Anisotropic two-photon Rabi model with a Stark term and a Kerr term: lowest level of a sector

A doublet (σz = ±1, σ₊ = σ₋† = |↑⟩⟨↓|) couples to an untruncated oscillator a. In units of a's quantum,
H = a†a + σz − 0.25σz a†a + 0.25a†²a² + 0.2(a²σ₊ + a†²σ₋) + 0.25(a†²σ₊ + a²σ₋).
Enclose the lowest energy E among the states that H connects to |0,↓⟩ (no quanta).

Bounds are rounded outwards (lower ones down, upper ones up). Gaps, misses and percentage errors come from the printed numbers.

a²σ₊ annihilates |0,↓⟩, and a†²σ₊ and a†²σ₋ alternately generate |0,↓⟩, |2,↑⟩, |4,↓⟩, |6,↑⟩, |8,↓⟩, …. In this chain d(n) = ⟨n|H|n⟩ and β(n) = ⟨n−1|H|n⟩², counting sites from 0.
|4j,↓⟩: d(2j) = 4j − 1 + 0.25(4j) + 0.25(4j)(4j−1) = 4j² + 4j − 1, β(2j) = 0.04(4j)(4j−1).
|4j+2,↑⟩: d(2j+1) = (4j+2) + 1 − 0.25(4j+2) + 0.25(4j+2)(4j+1) = 4j² + 6j + 3, β(2j+1) = 0.0625(4j+2)(4j+1).
Thus d = −1, 3, 7, 13, 23, 31, 47, 57, … and β = 0, 0.125, 0.48, 1.875, 2.24, 5.625, 5.28, 11.375, ….

For any weight q > 0, a link can lower the energy by at most qψ(n)² + (β/q)ψ(n−1)², by a completed square. So H ≥ diag R, with R(n) = d(n) − q(n) − β(n+1)/q(n+1) and q(0) = 0. The weights q(2j) = 1.25(4j) and q(2j+1) = 1.25(4j+2) give
R(2j) = 4j² + 4j − 1 − 1.25(4j) − 0.05(4j+1) = 4j² − 1.2j − 1.05,
R(2j+1) = 4j² + 6j + 3 − 1.25(4j+2) − 0.032(4j+3) = 4j² + 0.872j + 0.404.
So R = −1.05, 0.404, 1.75, 5.276, 12.55, … and E ≥ R(0) = −1.05.

Now keep sites 0 to 3 exact. For the tail, q(2j) = 1.6(4j) and q(2j+1) = 2(4j+2) give
R(2j) = 4j² + 4j − 1 − 1.6(4j) − 0.03125(4j+1) = 4j² − 2.525j − 1.03125,
R(2j+1) = 4j² + 6j + 3 − 2(4j+2) − 0.025(4j+3) = 4j² − 2.1j − 1.075.
Beyond site 3, R(n) ≥ R(4) = 9.91875 ≥ x = −1.0316, so there the pivots of H − x, eliminated inwards by p(n) = d(n) − x − β(n+1)/p(n+1), are at least q(n). From q(4) = 12.8, rounding down:
p(3): 14.0316 − 2.24/12.8 → 13.8566
p(2): 8.0316 − 1.875/13.8566 → 7.8962
p(1): 4.0316 − 0.48/7.8962 → 3.9708
p(0): 0.0316 − 0.125/3.9708 → 0.0001
All are positive, so E ≥ −1.0316. The state ψ = (100, −9, 1) has Σψ² = 10082 and Σdψ² = −10000 + 243 + 7 = −9750, and the links subtract 2(900√0.125 + 9√0.48) ≥ 648.8, so ⟨H⟩ ≤ (−9750 − 648.8)/10082 ≤ −1.0314.

The coupling lowers the level by S = d(0) − E ≈ 0.0315. Each row is a separate certificate, whose pivots keep more digits than the worked ones.
last site kept | lower (pivots) | upper (chain cut there) | gap/S | time
1 | −1.03160 | −1.03100 | 0.019 | 4 ms
2 | −1.0314820 | −1.0314726 | 3.0e-4 | 4 ms
3 | −1.03148067 | −1.03148055 | 3.8e-6 | 4 ms
4 | −1.0314806141 | −1.0314806134 | 2.2e-8 | 4 ms

The bound −1.05 misses by 59% of S, of which 63% is ⟨R⟩ − R(0) and 37% the dropped squares. Uncertified, ⟨a†a⟩ ≈ 0.0160 and ⟨σz⟩ ≈ −0.984.

Second-order perturbation theory about site 0 gives −1 − 0.125/4 ≈ −1.0312500, which is too high by 0.73% of S. Fourth order adds (0.125/4²)(0.125/4 − 0.48/8) ≈ −0.0002246, and the sum, −1.0314746, is too high by 0.019% of S. Without the odd links (rotating-wave approximation) the lowest level is the unpaired |0,↓⟩, at −1, which is too high by 100% of S.

With the couplings scaled by λ, new round weights, and the miss and S taken from each row's upper bound:
λ | bound from the least R | E | its miss/S
0.25 | −1.00313 | [−1.00196, −1.00195] | 61%
0.5 | −1.01250 | [−1.00783, −1.00782] | 60%
1.5 | −1.0938 | [−1.0716, −1.0715] | 31%
2 | −1.2000 | [−1.1291, −1.1290] | 55%
3 | −1.3750 | [−1.3048, −1.3047] | 23%